A sum of squares for a compass model on a graph of six sites and seven bonds

Each site has a spin ½ with Pauli matrices X, Y, Z, and a string is a product of these. Enclose the lowest eigenvalue E₀ of
  (a) H = −Z₁Z₂ − 3Y₁Y₃ − 3X₂X₃ − 2Z₃Z₄ − 2Z₃Z₅ − 2Y₄Y₆ − 2X₅X₆
  (b) H = −X₁X₂ − 2Y₁Y₃ − 2Z₂Z₃ − 2Z₃Z₄ − 2X₃X₅ − 2X₄X₆ − 2Z₅Z₆

Bounds are rounded outwards (lower ones down, upper ones up). Unless stated otherwise, percentages come from the rounded numbers as printed.

(a) Giving each term its own lowest eigenvalue, E₀ ≥ −15. The aim is to write the energy as a constant plus squares A†A, whose means cannot be negative. In A†A, two strings with real coefficients leave a cross term only if they commute, and a relative factor i reverses that. Take
  A₁ = 10 − 2Z₁Z₂ − 6Y₁Y₃ − 6X₂X₃ − 4Z₃Z₄ − 4Z₃Z₅ + iZ₃Y₅X₆ − iZ₃X₄Y₆
    A₁†A₁ = 210 − 40Z₁Z₂ − 120Y₁Y₃ − 120X₂X₃ − 80Z₃Z₄ − 80Z₃Z₅ + 16Z₁Z₂Z₃Z₄ + 16Z₁Z₂Z₃Z₅ + 12Y₁X₃Y₅X₆ − 12Y₁X₃X₄Y₆ − 12X₂Y₃Y₅X₆ + 12X₂Y₃X₄Y₆ + 32Z₄Z₅ − 8Y₄Y₆ − 8X₅X₆
  A₂ = 5 − 3Y₄Y₆ − 3X₅X₆ + 2iZ₁Y₂X₃ − 2iX₁Z₂Y₃ + iY₁X₃Z₄ − iX₂Y₃Z₄ + iY₁X₃Z₅ − iX₂Y₃Z₅ − 2Z₄Z₅
    A₂†A₂ = 59 − 30Y₄Y₆ − 30X₅X₆ − 16Z₄Z₅ + 6Y₁X₃X₄Y₆ − 6X₂Y₃X₄Y₆ − 6Y₁X₃Y₅X₆ + 6X₂Y₃Y₅X₆ − 8Z₁Z₂Z₃Z₄ − 8Z₁Z₂Z₃Z₅
Let W = A₁†A₁ + 2A₂†A₂, and compare it with the energy term by term:
operator | coefficient in W | in 40H
Z₁Z₂ | −40 | −40
Y₁Y₃ | −120 | −120
X₂X₃ | −120 | −120
Z₃Z₄ | −80 | −80
Z₃Z₅ | −80 | −80
Y₄Y₆ | −8 + 2·(−30) = −68 | −80
X₅X₆ | −8 + 2·(−30) = −68 | −80
Z₁Z₂Z₃Z₄ | 16 + 2·(−8) = 0 | 0
Z₁Z₂Z₃Z₅ | 16 + 2·(−8) = 0 | 0
Y₁X₃Y₅X₆ | 12 + 2·(−6) = 0 | 0
Y₁X₃X₄Y₆ | −12 + 2·6 = 0 | 0
X₂Y₃Y₅X₆ | −12 + 2·6 = 0 | 0
X₂Y₃X₄Y₆ | 12 + 2·(−6) = 0 | 0
Z₄Z₅ | 32 + 2·(−16) = 0 | 0
1 | 210 + 2·59 = 328 | 0
So 40H = W − 328 − 12Y₄Y₆ − 12X₅X₆. As ⟨W⟩ ≥ 0 and no string's mean exceeds 1 in size, E₀ ≥ (−328 − 12 − 12)/40 = −44/5 = −8.8.

For an upper bound, take these blocks side by side (unnormalized, with Z = 1 on ↑):
  3|↑↑↑⟩ + |↑↓↓⟩ − |↓↑↓⟩ on sites 1, 2 and 3, with ⟨Z₃⟩ = ⟨Z₁Z₂⟩ = 7/11, ⟨Y₁Y₃⟩ = ⟨X₂X₃⟩ = 6/11
  2|↑↑↑⟩ + |↑↓↓⟩ − |↓↑↓⟩ on sites 4, 5 and 6, with ⟨Z₄⟩ = ⟨Z₅⟩ = ⟨Y₄Y₆⟩ = ⟨X₅X₆⟩ = 2/3
A term's mean is the product of its parts' means in the blocks. This gives ⟨H⟩ = −7/11 − 3·(6/11) − 3·(6/11) − 2·(7/11)·(2/3) − 2·(7/11)·(2/3) − 2·(2/3) − 2·(2/3) = −91/11 ≤ −8.2727.

Hence −8.8 ≤ E₀ ≤ −8.2727, a gap of 6.4% of the trial energy's depth below the spectrum's mean (at 0). Numerically (uncertified) E₀ ≈ −8.4112, so the lower bound has 74% of the slack. Of the unrounded lower bound's slack in the ground state, in shares rounded to add up, the squares in turn hold 29%, 16%, and the leftover terms 55%.

(b) Term by term, E₀ ≥ −13. Take
  A₁ = 3 − 2X₄X₆ − 2Z₅Z₆
    A₁² = 17 − 12X₄X₆ − 12Z₅Z₆
  A₂ = 5 − X₁X₂ − 2Y₁Y₃ − 2Z₂Z₃ − 2Z₃Z₄ − 2X₃X₅
    A₂² = 42 − 10X₁X₂ − 20Y₁Y₃ − 20Z₂Z₃ − 20Z₃Z₄ − 20X₃X₅ + 4X₁X₂Z₃Z₄ + 4X₁X₂X₃X₅ + 8Z₂Z₄
  A₃ = 3 + 3iX₁Y₂Z₃ − 4iZ₂Y₃X₅ + 3iY₃Z₄X₅ − 4Z₂Z₄
    A₃†A₃ = 59 − 48Z₂Z₄ − 24X₁X₂X₃X₅ − 24X₁X₂Z₃Z₄
Let W = 10A₁² + 6A₂² + A₃†A₃:
operator | in W | in 60H
X₁X₂ | 6·(−10) = −60 | −60
Y₁Y₃ | 6·(−20) = −120 | −120
Z₂Z₃ | 6·(−20) = −120 | −120
Z₃Z₄ | 6·(−20) = −120 | −120
X₃X₅ | 6·(−20) = −120 | −120
X₄X₆ | 10·(−12) = −120 | −120
Z₅Z₆ | 10·(−12) = −120 | −120
X₁X₂Z₃Z₄ | 6·4 − 24 = 0 | 0
X₁X₂X₃X₅ | 6·4 − 24 = 0 | 0
Z₂Z₄ | 6·8 − 48 = 0 | 0
1 | 10·17 + 6·42 + 59 = 481 | 0
So 60H = W − 481. As ⟨W⟩ ≥ 0, E₀ ≥ −481/60 ≥ −8.0167.

For an upper bound, start from the uniform mixture with Z₂Z₃ = Z₃Z₄ = Z₅Z₆ = 1. With c = cos θ and s = sin θ, U = exp(iθG/2) has U†PU = cP + i·sPG if P anticommutes with G. Apply U in turn for
  G = X₄Z₅Y₆, c₁ = 15/17, s₁ = −8/17
  G = Y₁Z₂X₃, c₂ = 15/17, s₂ = 8/17
  G = Z₂Y₃X₅, c₃ = 24/25, s₃ = −7/25
  G = X₁Y₂Z₃, c₄ = 12/13, s₄ = −5/13
Only products of the fixed strings have nonzero means in the starting state, so ⟨X₁X₂⟩ = −c₂c₃s₄ = 72/221, ⟨Y₁Y₃⟩ = s₂ = 8/17, ⟨Z₂Z₃⟩ = c₂c₃c₄ = 864/1105, ⟨Z₃Z₄⟩ = c₁c₂c₃ = 216/289, ⟨X₃X₅⟩ = −c₂s₃c₄ = 252/1105, ⟨X₄X₆⟩ = −s₁ = 8/17, ⟨Z₅Z₆⟩ = c₁c₃ = 72/85. This gives ⟨H⟩ = −72/221 − 2·(8/17) − 2·(864/1105) − 2·(216/289) − 2·(252/1105) − 2·(8/17) − 2·(72/85) ≤ −7.4169.

Hence −8.0167 ≤ E₀ ≤ −7.4169, a gap of 8.1% of the trial energy's depth below the spectrum's mean (at 0). Numerically E₀ ≈ −7.8862, so the upper bound has 78% of the slack. The squares hold 41%, 22%, 37%.